H₄³⁺ as a triangle with a tail: a lower bound from the local energy, built term by term

An electron moves around these fixed nuclei, with positions (x, y, z) in bohr:
  1: charge 1 at (0.32, 0, 0)
  2: charge 1 at (−1.24, 0.9, 0)
  3: charge 1 at (−1.24, −0.9, 0)
  4: charge 1 at (2.16, 0, 0)
E is the ground-state energy. In atomic units, without the constant repulsion between the nuclei, H = −∇²/2 + V, where V is the sum over the nuclei of −(charge)/(distance from the nucleus). Write Δ for ∇².
A variational calculation with many Gaussians gives E ≈ −2.2161 (computed). The task is to prove a lower bound without a basis set.

Terms that are alike share a coefficient, and are written as sums:
  Σ is over all the nuclei
  Σ_A is over nucleus 1
  Σ_B is over nuclei 2 and 3
  Σ_C is over nucleus 4
  Σ_K is over the pairs (1, 2) and (1, 3), 1.8 apart
  Σ_L is over the pair (2, 3), 1.8 apart
  Σ_M is over the pair (1, 4), 1.8 apart
Inside a sum, a is the electron's distance from the first nucleus and b from the second. So |∇a| = 1 and Δa = 2/a, and c = ∇a·∇b is the cosine of the angle between the directions to the two nuclei. Also r² = x² + y² + z².

The local energy of φ = exp(−S) is
  W = Hφ/φ = V + ΔS/2 − |∇S|²/2.
For any state ψ, integration by parts gives ⟨ψ|H − W|ψ⟩ = ∫|∇ψ − ψ∇φ/φ|²/2 ≥ 0, so E ≥ inf W (Barta's inequality). Here S must be finite inside the region. It may have cusps, but no kink across a surface, which would add a delta function to W. W is concave in the coefficients of S, so optimizing them is a convex problem with one constraint for each configuration, and only a few constraints are active. Adding a multiple of f to S changes W at the rate Δf/2 − ∇S·∇f. It can raise the best bound by at most its coefficient times the sum of these rates, weighted by the active constraints' Lagrange multipliers. Limits are for ε → 0⁺. Where W diverges, the constraint is that its leading coefficient is not negative, and the rates are those of that coefficient. The rates use the printed coefficients. Multipliers and optimized values are only computed. The multipliers add up to 1, apart from those where W diverges, and negligible ones are left out. “Proved” means that W ≥ the bound was verified for all configurations by interval arithmetic on boxes, with 1/r as a coordinate far away, and with each pole bounded through its coefficient. Proved bounds are rounded down, and the gaps and their percentages come from the bounds and E as printed.

Start with S = α Σ_A(a) + β Σ_B(a) + γ Σ_C(a), a product of orbitals on all the nuclei. W's poles at the nuclei must not be negative, so α ≥ 1, β ≥ 1 and γ ≥ 1. But far away all the ∇a are parallel, so |∇S|² tends to at least 16, and the best bound is only −8. S needs each cusp only near its own nucleus.

Each new term comes from a scan of simple ones, with additive constants sized from the variational calculation. Every candidate in turn is added, with all the coefficients roughly optimized, and one is picked by how close its bound comes to the computed E, with a penalty for a long formula. The other candidates shown are sampled afterwards, favouring those that gain, but leaving out any that beat it or nearly tie. Pairs of the candidates shown are tried too, though some may be skipped. A pair is kept only if it looks clearly better than those tried that include the term picked and have no tiny coefficient. The search also tries dropping a term that it added earlier, or changing any additive constant in it. These tries are reported only when they are adopted.

Round 1. About 230 candidates are tried for a term δf, including these:
  f = 1/Σ(1/(2 + a)), for which, with m for the sum, ∇m = Σ((−1/(2 + a)²)∇a), Δm = Σ(2/(2 + a)³ − 2/(a(2 + a)²)) and Δf = 2|∇m|²/m³ − Δm/m².
  f = ln(Σ(exp(−0.5a))), for which, with m for the sum, ∇m = Σ((−0.5 exp(−0.5a))∇a), Δm = Σ((0.25 − 1/a) exp(−0.5a)) and Δf = Δm/m − |∇m|²/m².
  f = Σ_C(a²/(3 + a)), Δf = Σ_C(6/(3 + a) − 6a/(3 + a)² + 2a²/(3 + a)³).
  f = ln(2 Σ_A(exp(−a)) + Σ_B(exp(−a)) + Σ_C(exp(−a))).
  f = Σ_B(1/(0.3 + a²)), Δf = Σ_B(8a²/(0.3 + a²)³ − 6/(0.3 + a²)²).
  f = z²/√(3 + r²), Δf = −7z²/((3 + r²)√(3 + r²)) + 3r²z²/((3 + r²)²√(3 + r²)) + 2/√(3 + r²).
  f = Σ_A(ln(3 + a²)), Δf = Σ_A(6/(3 + a²) − 4a²/(3 + a²)²).
With all the coefficients optimized again:
  f | best δ | bound
  1/Σ(1/(2 + a)) | 7.9 | −2.37
  ln(Σ(exp(−0.5a))) | −4.9 | −2.37
  Σ_C(a²/(3 + a)) | −0.055 | −7.79
  ln(2 Σ_A(exp(−a)) + Σ_B(exp(−a)) + Σ_C(exp(−a))) | −1.3 | −2.28
  Σ_B(1/(0.3 + a²)) | no gain (meaning under about 1% of what is left to gain)
  z²/√(3 + r²) | no gain
  Σ_A(ln(3 + a²)) | no gain
Keep ln(2 Σ_A(exp(−a)) + Σ_B(exp(−a)) + Σ_C(exp(−a))), so that S = α Σ_A(a) + β Σ_B(a) + γ Σ_C(a) + δ ln(2 Σ_A(exp(−a)) + Σ_B(exp(−a)) + Σ_C(exp(−a))).
With δ = −1.3, γ = 0.13, β = 0.196 and α = −0.03, E ≥ −2.284 is proved, which leaves a gap of 0.068 to the computed E.
At the optimum, the active constraints are:
  (1) (−0.8, 0, 0.8), 1.3 from nuclei 2 and 3: multiplier 0.6
  (2) (−1.09, 1.38, 0), 0.50 from nucleus 2: multiplier 0.27
  (3) (0.65, 0, 0), 0.33 from nucleus 1: multiplier 0.13

Round 2. About 210 candidates are tried for a term ηf, including these:
  f = Σ_B(ln(0.3 + a)), Δf = Σ_B(2/(a(0.3 + a)) − 1/(0.3 + a)²).
  f = x²/(0.3 + r²), Δf = 2/(0.3 + r²) − 14x²/(0.3 + r²)² + 8r²x²/(0.3 + r²)³.
  f = Σ_M(b/(1 + a)), Δf = Σ_M(2/(b(1 + a)) − 2b/(a(1 + a)²) − 2c/(1 + a)² + 2b/(1 + a)³).
  f = Σ_K((a − b)³), Δf = Σ_K(−6a²/b + 30a + 6b²/a − 30b − 12ac + 12bc).
  f = Σ_B(ln(1 + a)), Δf = Σ_B(2/(a(1 + a)) − 1/(1 + a)²).
  f = Σ_M(ln(a + b)), Δf = Σ_M(2/(a(a + b)) + 2/(b(a + b)) − 2(1 + c)/(a + b)²).
  f = x²y²/(1 + r²)³, Δf = 2x²/(1 + r²)³ + 2y²/(1 + r²)³ − 66x²y²/(1 + r²)⁴ + 48r²x²y²/(1 + r²)⁵.
With all the coefficients optimized again:
  f | rates at (1), (2), (3) | weighted sum | best η | bound
  Σ_B(ln(0.3 + a)) | −0.10, −0.61, −0.66 | −0.31 | −0.025 | −2.276
  x²/(0.3 + r²) | −0.077, 0.36, −3.3 | −0.38 | −0.0076 | −2.281
  Σ_M(b/(1 + a)) | 0.027, 0.15, 1.0 | 0.19 | 0.017 | −2.280
  Σ_K((a − b)³) | 1.0, −3.3, 43 | 5.3 | 0.0020 | −2.276
  Σ_B(ln(1 + a)) | 0.014, −0.25, −0.48 | −0.12 | −0.18 | −2.266
  Σ_M(ln(a + b)) | −0.17, −0.25, 2.0 | 0.091 | 0.050 | −2.280
  x²y²/(1 + r²)³ | 0.054, −0.046, 0.15 | 0.039 | 0.051 | −2.281
Keep Σ_B(ln(1 + a)), so that S = α Σ_A(a) + β Σ_B(a) + γ Σ_C(a) + δ ln(2 Σ_A(exp(−a)) + Σ_B(exp(−a)) + Σ_C(exp(−a))) + η Σ_B(ln(1 + a)).
With η = −0.18, δ = −1.38, γ = 0.16, β = 0.276 and α = −0.101, E ≥ −2.268 is proved, which leaves a gap of 0.052.
At the optimum, the active constraints are:
  (1) (−0.77, 0, 0.93), 1.4 from nuclei 1, 2 and 3: multiplier 0.575
  (2) (−0.65, 1.3, 0), 0.71 from nucleus 2: multiplier 0.35
  (3) (0.55, 0, 0), 0.23 from nucleus 1: multiplier 0.07
  (4) (3.3, 0, 0), 1.1 from nucleus 4: multiplier 0.005
  (5) (ε − 1.24, 0.9, 0), on nucleus 2: εW → β − 0.656δ + η − 1 (to three digits), multiplier 0.2

Round 3. About 200 candidates are tried for a term ζf, including these:
  f = Σ_L(ln(0.3 + (a − b)²)), Δf = Σ_L(4(a − b)/(a(0.3 + (a − b)²)) − 4(a − b)/(b(0.3 + (a − b)²)) + 4(1 − c)/(0.3 + (a − b)²) + 8(a − b)²(c − 1)/(0.3 + (a − b)²)²).
  f = Σ_L(ln(a² + b²)), Δf = Σ_L(12/(a² + b²) − 4a²/(a² + b²)² − 4b²/(a² + b²)² − 8abc/(a² + b²)²).
  f = z²/(3 + r²)², Δf = 2/(3 + r²)² − 28z²/(3 + r²)³ + 24r²z²/(3 + r²)⁴.
  f = ln(Σ_A(exp(−1.2a)) + 0.5 Σ_B(exp(−1.2a)) + Σ_C(exp(−1.2a))).
  f = Σ_M(b/(1 + a)).
With all the coefficients optimized again:
  f | rates at (1), (2), (3), (4), (5) | weighted sum | best ζ | bound
  Σ_L(ln(0.3 + (a − b)²)) | 5.7, −1.6, 2.7, 0.50, −1.0 | 2.7 | no gain
  Σ_L(ln(a² + b²)) | −0.020, −0.72, −0.74, −0.76, 0 | −0.32 | −0.011 | −2.264
  z²/(3 + r²)² | −0.11, 0.038, 0.092, 0.0052, 0 | −0.043 | −0.070 | −2.265
  ln(Σ_A(exp(−1.2a)) + 0.5 Σ_B(exp(−1.2a)) + Σ_C(exp(−1.2a))) | 0.511, 0.254, −2.76, 1.32, −0.873 | 0.022 | 0.76 | −2.254
  Σ_M(b/(1 + a)) | 0.074, 0.16, −0.31, −0.19, 0 | 0.076 | no gain
Keep ln(Σ_A(exp(−1.2a)) + 0.5 Σ_B(exp(−1.2a)) + Σ_C(exp(−1.2a))), so that S = α Σ_A(a) + β Σ_B(a) + γ Σ_C(a) + δ ln(2 Σ_A(exp(−a)) + Σ_B(exp(−a)) + Σ_C(exp(−a))) + η Σ_B(ln(1 + a)) + ζ ln(Σ_A(exp(−1.2a)) + 0.5 Σ_B(exp(−1.2a)) + Σ_C(exp(−1.2a))).
With ζ = 0.77, η = −0.17, δ = −2.47, γ = 0.17, β = 0.24 and α = −0.224, E ≥ −2.256 is proved, which leaves a gap of 0.040.
At the optimum, the active constraints are:
  (1) (−0.85, 1.21, 0), 0.50 from nucleus 2: multiplier 0.45
  (2) (−0.6, 0, 0.74), 1.2 from nucleus 1: multiplier 0.43
  (3) (3.2, 0, 0), 1.0 from nucleus 4: multiplier 0.06
  (4) (1.7, 0, 1.1), 1.2 from nucleus 4: multiplier 0.06
  (5) (0.32 + ε, 0, 0), on nucleus 1: εW → α − 0.804δ − 0.98ζ − 1 (to three digits), multiplier 0.12

Round 4. About 190 candidates are tried for a term κf, including these:
  f = ln(Σ_A(exp(−2a)) + Σ_B(exp(−2a)) + 2 Σ_C(exp(−2a))).
  f = Σ_K(b/(0.3 + a)), Δf = Σ_K(2/(b(0.3 + a)) − 2b/(a(0.3 + a)²) − 2c/(0.3 + a)² + 2b/(0.3 + a)³).
  f = √(3 + r²), Δf = 3/√(3 + r²) − r²/((3 + r²)√(3 + r²)).
  f = Σ_C(ln(3 + a)), Δf = Σ_C(2/(a(3 + a)) − 1/(3 + a)²).
  f = Σ_L(ln(3 + ab)), Δf = Σ_L(2a/(b(3 + ab)) + 2b/(a(3 + ab)) + 2c/(3 + ab) − a²/(3 + ab)² − b²/(3 + ab)² − 2abc/(3 + ab)²).
  f = ln(Σ_A(exp(−2a)) + 2 Σ_B(exp(−2a)) + Σ_C(exp(−2a))).
  f = ln(0.5 Σ_A(exp(−0.8a)) + Σ_B(exp(−0.8a)) + Σ_C(exp(−0.8a))).
With all the coefficients optimized again:
  f | rates at (1), (2), (3), (4), (5) | weighted sum | best κ | bound
  ln(Σ_A(exp(−2a)) + Σ_B(exp(−2a)) + 2 Σ_C(exp(−2a))) | −1.25, 0.931, 1.89, 0.530, −1.81 | −0.23 | −0.016 | −2.252
  Σ_K(b/(0.3 + a)) | 0.33, 1.1, 0.45, 0.76, −40 | −4.1 | −0.0012 | −2.252
  √(3 + r²) | 0.042, 0.28, −1.4, −0.56, 0 | 0.022 | 0.20 | −2.252
  Σ_C(ln(3 + a)) | 0.015, −0.026, −0.26, −0.015, 0 | −0.021 | −0.53 | −2.245
  Σ_L(ln(3 + ab)) | 0.40, 0.090, −0.66, −0.44, 0 | 0.15 | 0.080 | −2.247
  ln(Σ_A(exp(−2a)) + 2 Σ_B(exp(−2a)) + Σ_C(exp(−2a))) | −1.5, 0.83, 1.9, 1.0, −1.8 | −0.36 | −0.015 | −2.251
  ln(0.5 Σ_A(exp(−0.8a)) + Σ_B(exp(−0.8a)) + Σ_C(exp(−0.8a))) | −0.26, 0.057, 0.85, 0.39, −0.33 | −0.058 | −0.15 | −2.249
Some of their pairs, including the one that looked best, as κf + νg:
  f | g | best κ, ν | bound
  ln(Σ_A(exp(−2a)) + Σ_B(exp(−2a)) + 2 Σ_C(exp(−2a))) | Σ_K(b/(0.3 + a)) | −0.013, −0.0011 | −2.251
  Σ_C(ln(3 + a)) | ln(0.5 Σ_A(exp(−0.8a)) + Σ_B(exp(−0.8a)) + Σ_C(exp(−0.8a))) | −0.59, −0.18 | −2.243
  √(3 + r²) | Σ_C(ln(3 + a)) | 0.0061, −0.53 | −2.245
  √(3 + r²) | ln(0.5 Σ_A(exp(−0.8a)) + Σ_B(exp(−0.8a)) + Σ_C(exp(−0.8a))) | 0.26, −0.45 | −2.240
Keep √(3 + r²) and ln(0.5 Σ_A(exp(−0.8a)) + Σ_B(exp(−0.8a)) + Σ_C(exp(−0.8a))), so that S = α Σ_A(a) + β Σ_B(a) + γ Σ_C(a) + δ ln(2 Σ_A(exp(−a)) + Σ_B(exp(−a)) + Σ_C(exp(−a))) + η Σ_B(ln(1 + a)) + ζ ln(Σ_A(exp(−1.2a)) + 0.5 Σ_B(exp(−1.2a)) + Σ_C(exp(−1.2a))) + κ√(3 + r²) + ν ln(0.5 Σ_A(exp(−0.8a)) + Σ_B(exp(−0.8a)) + Σ_C(exp(−0.8a))).
With ν = −0.5, κ = 0.3, ζ = 0.8, η = −0.09, δ = −2.203, γ = 0.007, β = 0.062 and α = −0.152, E ≥ −2.241 is proved, which leaves a gap of 0.025.
At the optimum, the active constraints are:
  (1) (−0.9, 0, 0.7), 1.2 from nuclei 2 and 3: multiplier 0.52
  (2) (0.6, 0, 1.1), 1.1 from nucleus 1: multiplier 0.31
  (3) (1.4, 0.9, 0.3), 1.2 from nucleus 4: multiplier 0.12
  (4) (−1.23, 1.13, 0), 0.23 from nucleus 2: multiplier 0.05
  (5) (0.32 + ε, 0, 0), on nucleus 1: εW → α − 0.804δ − 0.98ζ − 0.333ν − 1 (to three digits), multiplier 0.25
  (6) (ε − 1.24, 0.9, 0), on nucleus 2: εW → β − 0.656δ + η − 0.873ζ − 0.565ν − 1 (to three digits), multiplier 0.041

Round 5. About 170 candidates are tried for a term τf, including these:
  f = x/(0.3 + r²), Δf = 8r²x/(0.3 + r²)³ − 10x/(0.3 + r²)².
  f = ln(Σ(1/(2 + a)⁴)), for which, with m for the sum, ∇m = Σ((−4/(2 + a)⁵)∇a), Δm = Σ(20/(2 + a)⁶ − 8/(a(2 + a)⁵)) and Δf = Δm/m − |∇m|²/m².
  f = Σ_A(ln(3 + a²)).
  f = x/(3 + r²), Δf = 8r²x/(3 + r²)³ − 10x/(3 + r²)².
  f = Σ_A(ln(0.3 + a)), Δf = Σ_A(2/(a(0.3 + a)) − 1/(0.3 + a)²).
With all the coefficients optimized again:
  f | rates at (1), (2), (3), (4), (5), (6) | weighted sum | best τ | bound
  x/(0.3 + r²) | 0.15, 0.044, 0.15, −0.26, 0, 0 | 0.097 | no gain
  ln(Σ(1/(2 + a)⁴)) | 0.39, 0.86, 0.58, −3.5, −1.6, −1.7 | −0.11 | −0.032 | −2.2372
  Σ_A(ln(3 + a²)) | 0.025, −0.19, −0.31, −0.39, 0, 0 | −0.10 | −0.10 | −2.2335
  x/(3 + r²) | 0.17, −0.12, −0.089, 0.014, 0, 0 | 0.041 | 0.23 | −2.2331
  Σ_A(ln(0.3 + a)) | −0.19, −0.61, −0.51, −0.40, 3.3, 0 | 0.46 | 0.036 | −2.2362
Keep x/(3 + r²), so that S = α Σ_A(a) + β Σ_B(a) + γ Σ_C(a) + δ ln(2 Σ_A(exp(−a)) + Σ_B(exp(−a)) + Σ_C(exp(−a))) + η Σ_B(ln(1 + a)) + ζ ln(Σ_A(exp(−1.2a)) + 0.5 Σ_B(exp(−1.2a)) + Σ_C(exp(−1.2a))) + κ√(3 + r²) + ν ln(0.5 Σ_A(exp(−0.8a)) + Σ_B(exp(−0.8a)) + Σ_C(exp(−0.8a))) + τx/(3 + r²).
With τ = 0.24, ν = −0.4, κ = 0.37, ζ = 0.91, η = −0.11, δ = −2.514, γ = 0.041, β = 0.031 and α = −0.261, E ≥ −2.2336 is proved, which leaves a gap of 0.018.

In all, S = −0.261 Σ_A(a) + 0.031 Σ_B(a) + 0.041 Σ_C(a) − 2.514 ln(2 Σ_A(exp(−a)) + Σ_B(exp(−a)) + Σ_C(exp(−a))) − 0.11 Σ_B(ln(1 + a)) + 0.91 ln(Σ_A(exp(−1.2a)) + 0.5 Σ_B(exp(−1.2a)) + Σ_C(exp(−1.2a))) + 0.37√(3 + r²) − 0.4 ln(0.5 Σ_A(exp(−0.8a)) + Σ_B(exp(−0.8a)) + Σ_C(exp(−0.8a))) + 0.24x/(3 + r²)
gives E ≥ −2.2336. The gap is 0.79% of the binding energy, −E.